Partition function of an Ising ferromagnet on a bipyramid over a 10-gon

Spins σ = ±1 on sites a to l have H = −ΣJσσ′ over 30 bonds.
J = 1: ab, ac, ad, ae, af, ag, ah, ai, aj, ak, bc, bk, bl, cd, cl, de, dl, ef, el, fg, fl, gh, gl, hi, hl, ij, il, jk, jl, kl
Bound ln Z at kT = 3.

Bounds are rounded outwards (lower ones down, upper ones up), and the gaps between them come from the printed numbers.

As a trial state, keep only the tree ai, bl, cl, dl, el, fl, gl, hl, ij, il, kl. Correlations multiply along it, with t = tanh(1/3) = 0.3215, so the other bonds' J⟨σσ⟩ are: ab via il, t³; ac via il, t³; ad via il, t³; ae via il, t³; af via il, t³; ag via il, t³; ah via il, t³; aj via i, t²; ak via il, t³; bc via l, t²; bk via l, t²; cd via l, t²; de via l, t²; ef via l, t²; fg via l, t²; gh via l, t²; hi via l, t²; jk via il, t³; jl via i, t². Gibbs–Bogoliubov adds (10t² + 9t³)/T to 12 ln 2 + 11 ln cosh(1/3), so ln Z ≥ 9.362. Retuning the tree's correlations gives 11.355, with il moving most, to 0.998.

If a random tree contains each bond with probability ρ, then H is the mean of tree models with couplings J/ρ, and convexity bounds ln Z from above. With the three trees
ad, ae, af, ah, ak, bl, cd, fg, hl, il, jk
ab, ac, ag, bk, cl, dl, ef, fg, gh, ij, jl
ai, aj, bc, bl, de, el, fl, gl, hi, jl, kl
equally likely, ln Z ≤ 12 ln 2 + 9 ln cosh(1) + 2 ln cosh(1/2) ≤ 12.463. Over all 2,620,860 spanning trees, ρ is the effective resistance: about 0.34 on ab, ac, ad, ae, af, ag, ah, ai, aj, ak, bl, cl, dl, el, fl, gl, hl, il, jl, kl; 265/627 on bc, bk, cd, de, ef, fg, gh, hi, ij, jk. The unrounded values give 12.373.

Any n sites can hold Σρ ≤ n − 1, and within that limit the best ρ evens out |J|/ρ. The densest part is the whole graph, with Σ|J| = 30 for eleven tree bonds. So ln Z ≤ 12 ln 2 + 11 ln cosh(10/11) ≤ 12.348, whatever the signs.

Splitting Z by the relative signs of some spins merges them into one, which feels the sum of their fields. Each line bounds one branch's ln Z with its own best ρ, after any constant ΣJσσ′/T among the merged spins.
a = l: field 2b + 2c + 2d + 2e + 2f + 2g + 2h + 2i + 2j + 2k; 11 ln 2 + 10 ln cosh(1) ≤ 11.963
a = −l: field 0; 11 ln 2 + 9 ln cosh(10/27) ≤ 8.229
a = l = b: field 3c + 2d + 2e + 2f + 2g + 2h + 2i + 2j + 3k; 2/3 + 10 ln 2 + 9 ln cosh(28/27) ≤ 11.759
a = l = −b: field c + 2d + 2e + 2f + 2g + 2h + 2i + 2j + k; −2/3 + 10 ln 2 + 7 ln cosh(20/21) + 2 ln cosh(2/3) ≤ 9.466
a = −l = b: field c + k; 10 ln 2 + 9 ln cosh(10/27) ≤ 7.536
a = −l = −b: field −c − k; 10 ln 2 + 9 ln cosh(10/27) ≤ 7.536
a = l = b = g: field 3c + 2d + 2e + 3f + 3h + 2i + 2j + 3k; 4/3 + 9 ln 2 + 8 ln cosh(13/12) ≤ 11.561
a = l = b = −g: field 3c + 2d + 2e + f + h + 2i + 2j + 3k; 9 ln 2 + 6 ln cosh(1) + 2 ln cosh(2/3) ≤ 9.256
a = l = −b = g: field c + 2d + 2e + 3f + 3h + 2i + 2j + k; 9 ln 2 + 6 ln cosh(1) + 2 ln cosh(2/3) ≤ 9.256
a = l = −b = −g: field c + 2d + 2e + f + h + 2i + 2j + k; −4/3 + 9 ln 2 + 4 ln cosh(5/6) + 4 ln cosh(2/3) ≤ 6.988
a = −l = b = g: field c + f + h + k; 9 ln 2 + 8 ln cosh(5/12) ≤ 6.914
a = −l = b = −g: field c − f − h + k; 9 ln 2 + 8 ln cosh(5/12) ≤ 6.914
a = −l = −b = g: field −c + f + h − k; 9 ln 2 + 8 ln cosh(5/12) ≤ 6.914
a = −l = −b = −g: field −c − f − h − k; 9 ln 2 + 8 ln cosh(5/12) ≤ 6.914
The table sums Z over these branches and those of further splits, giving each its own retuned tree for the lower bound. The spins are picked greedily for the upper bound, in an untimed search. Gaps are relative to ln Z − 12 ln 2, which by enumeration is 3.223.
spins merged | ln Z ≥ | ln Z ≤ | gap | time
al | 11.468 | 11.987 | 16% | 0.09 s
alb | 11.482 | 11.882 | 12% | 0.2 s
albg | 11.494 | 11.783 | 9.0% | 0.3 s
albgd | 11.508 | 11.700 | 6.0% | 0.5 s
albgdi | 11.523 | 11.617 | 2.9% | 0.8 s
albgdie | 11.531 | 11.579 | 1.5% | 1 s
albgdiej | 11.540 | 11.541 | 0.031% | 0.2 s

Of 20 rings of 3 bonds, none is frustrated; of 65 rings of 4 bonds, none is frustrated. Enumeration gives the levels −30 (×2), −22 (×20), −18 (×20), −14 (×90), … and ln Z = 11.541. Bethe's choice ρ = 1 gives 9.954, which the bounds already show to be too low. At other temperatures, without branching, ln Z is bounded as follows.
T | tree ≥ | exact | reweighted ≤
12 | 8.36 | 8.44 | 8.60
6 | 8.56 | 8.90 | 9.42
3/2 | 20.73 | 20.74 | 20.98
3/4 | 40.69 | 40.69 | 40.71